A quantum dot of 16 unit cubes in three layers

Layer 1:
· · · ·
A B C ·
D E · ·

Layer 2:
· F G ·
H I J K
L M N ·

Layer 3:
· · · ·
· · · O
· P · ·

Layers are stacked along z, with x to the right and y up the page. Bound the lowest eigenvalue λ of the continuum −∇² in the union of A to P, with ψ = 0 on its surface. Where is the coarse lower bound's slack?

Bounds are rounded outwards (lower ones down, upper ones up). Gaps come from the printed bounds.

Enlarging the dot lowers λ, so the enclosing 4×3×3 box gives λ ≥ π²(1/16 + 1/9 + 1/9) ≥ 2.810. The ball of the same volume 16, with a radius just under 1.5632, lies lower too (Faber–Krahn), so λ ≥ π²/1.5632² ≥ 4.038. Along a wall-to-wall chord of length ℓ, the kinetic energy is at least π²/ℓ² per unit probability. Summed over the axis-parallel chords through a point, 1/ℓ² is 1/9 + 1/9 + 1/9 = 1/3 in M; 1/16 + 1/9 + 1/4 = 61/144 in I and J; 1/16 + 1/4 + 1/4 = 9/16 in H; 1/9 + 1/4 + 1/4 = 11/18 in A, B, E and L; 1/4 + 1/4 + 1/4 = 3/4 in D; 1/9 + 1/9 + 1 = 11/9 in N; and no less in C, F, G, K, O and P. So λ ≥ π²/3 ≥ 3.289.

A plane section, which costs at least its own lowest level (certified separately), can replace two of the chords. Each cube then pays for its section and for the chord normal to it.

normal | sections and their lower bounds | a cheapest cube | λ ≥
x | BEFIMP 4.47; ADHL 4.93; CGJN 8.10; KO 12.33 | I: 4.47 + π²/16 | 5.08
y | ABCHIJKO 3.49; DELMNP 4.31; FG 12.33 | I: 3.49 + π²/9 | 4.58
z | FGHIJKLMN 2.57; ABCDE 4.69; O, P 19.73 | M: 2.57 + π²/9 | 3.66

The inscribed 2×2×2 box ABDEHILM gives λ ≤ 3π²/4 ≤ 7.403. A better trial state mixes the normalized ground states of three boxes, each extended by zero: u₁ on ABDEHILM (2×2×2, level 7.403), u₂ on ABCHIJ (3×1×2, level 13.44) and u₃ on FGIJMN (2×3×1, level 13.44). Where they overlap, (∫uᵢuⱼ, ∫∇uᵢ·∇uⱼ) is (0.486, 2.94) for u₁u₂; (0.154, 0.170) for u₁u₃; (0.348, 1.63) for u₂u₃. These are rounded to the safe side, and ψ = 10u₁ + u₂ + 2u₃ has ∫ψ² ≥ 122.272 and ∫|∇ψ|² ≤ 879.62, so λ ≤ 7.194.

Hersch's method gives each shared face its own number p, and adds p∫ψ² over that face to the energy on one side and −p∫ψ² on the other, which changes nothing in total. Each cube then separates into intervals with these Robin coefficients at their ends (∞ at walls), and λ is at least the lowest cube's level. The table gives each interval's two coefficients and its ground state, with rounded constants and coordinates measured within the cube, and adds up the exact levels, each rounded down.

cube | x ends: ground state | y | z | level ≥
A | (∞, −0.4): sin(1.26x) | (0, ∞): cos(πy/2) | (∞, −0.1): sin(1.50z) | 1.59 + 2.46 + 2.26 = 6.31
B | (0.4, 1.6): cos(1.23x − 0.31) | (0.5, ∞): sin(1.84(1−y)) | (∞, −0.5): sin(1.17z) | 1.51 + 3.37 + 1.35 = 6.23
C | (−1.6, ∞): sinh(1.43(1−x)) | (∞, ∞): sin(πy) | (∞, −1.4): sinh(1.14z) | −2.04 + 9.86 − 1.31 = 6.51
D | (∞, −0.4): sin(1.26x) | (∞, 0): sin(πy/2) | (∞, −0.1): sin(1.50z) | 1.59 + 2.46 + 2.26 = 6.31
E | (0.4, ∞): sin(1.79(1−x)) | (∞, −0.5): sin(1.17y) | (∞, −0.3): sin(1.35z) | 3.20 + 1.35 + 1.82 = 6.37
F | (∞, 0.8): sin(1.96x) | (−2.7, ∞): sinh(2.67(1−y)) | (∞, ∞): sin(πz) | 3.83 − 7.16 + 9.86 = 6.53
G | (−0.8, ∞): sin(0.759(1−x)) | (−2.1, ∞): sinh(2.03(1−y)) | (∞, ∞): sin(πz) | 0.57 − 4.12 + 9.86 = 6.31
H | (∞, −0.7): sin(0.921x) | (0.1, ∞): sin(1.63(1−y)) | (0.1, ∞): sin(1.63(1−z)) | 0.84 + 2.66 + 2.66 = 6.16
I | (0.7, 1): cos(1.21x − 0.52) | (0, 2.7): cos(1.16y) | (0.5, ∞): sin(1.84(1−z)) | 1.47 + 1.35 + 3.37 = 6.19
J | (−1, 3.1): sinh(0.773(1−x) + 0.25) | (1, 2.1): cos(1.52y − 0.58) | (1.4, ∞): sin(2.15(1−z)) | −0.60 + 2.32 + 4.61 = 6.33
K | (−3.1, ∞): sinh(3.09(1−x)) | (∞, ∞): sin(πy) | (∞, 3.6): sin(2.53z) | −9.54 + 9.86 + 6.39 = 6.71
L | (∞, −0.5): sin(1.17x) | (∞, −0.1): sin(1.50y) | (0.1, ∞): sin(1.63(1−z)) | 1.35 + 2.26 + 2.66 = 6.27
M | (0.5, 2): cos(1.34x − 0.36) | (∞, 0): sin(πy/2) | (0.3, 3.6): sin(1.41(1−z) + 0.37) | 1.79 + 2.46 + 1.98 = 6.23
N | (−2, ∞): sinh(1.92(1−x)) | (∞, −1): y | (∞, ∞): sin(πz) | −3.67 + 9.86 = 6.19
O | (∞, ∞): sin(πx) | (∞, ∞): sin(πy) | (−3.6, ∞): sinh(3.59(1−z)) | 9.86 + 9.86 − 12.93 = 6.79
P | (∞, ∞): sin(πx) | (∞, ∞): sin(πy) | (−3.6, ∞): sinh(3.59(1−z)) | 9.86 + 9.86 − 12.93 = 6.79

Hence λ ≥ 6.16, set by H, which beats the planes' 5.08. Subdividing tightens this. Each row below uses the optimal p on its grid for the lower bound, and Rayleigh–Ritz with piecewise triquadratic functions for the upper one. Graded parts grow as 1:3:5 from both ends.

parts per side | numbers p | functions | lower | upper | gap/upper | time
1 | 23 | 49 | 6.27 | 6.83 | 8.2% | 8 ms
2 equal | 284 | 667 | 6.40 | 6.73 | 4.9% | 40 ms
4 equal | 2672 | 6679 | 6.53 | 6.69 | 2.4% | 0.6 s
4 graded | 2672 | 6679 | 6.579 | 6.679 | 1.5% | 0.6 s
6 graded | 9468 | 24179 | 6.622 | 6.673 | 0.76% | 4.9 s

With undivided cubes, the best p makes all 16 levels equal, and their Lagrange multipliers act as probabilities. On the best trial state the 16 inequalities have a total slack of 6.673 − 6.27 ≈ 0.40. The shares, uncertified, are:

cube | multiplier | trial probability | slack
I | 21.8% | 20.2% | 27.1%
M | 16.2% | 15.7% | 28.6%
B | 14.4% | 14.1% | 16.8%
E | 9.4% | 10.4% | 5.1%
H | 7.4% | 9.2% | 1.2%
L | 7.1% | 8.7% | 0.8%
A | 6.7% | 8.3% | 0.2%
D | 6.7% | 7.8% | 0.4%
J | 5.2% | 3.0% | 8.6%
C | 1.7% | 0.9% | 3.0%
N | 1.5% | 0.9% | 3.0%
F | 0.9% | 0.4% | 2.8%
P | 0.4% | 0.2% | 1.8%
the other three together | 0.6% | 0.2% | 0.6%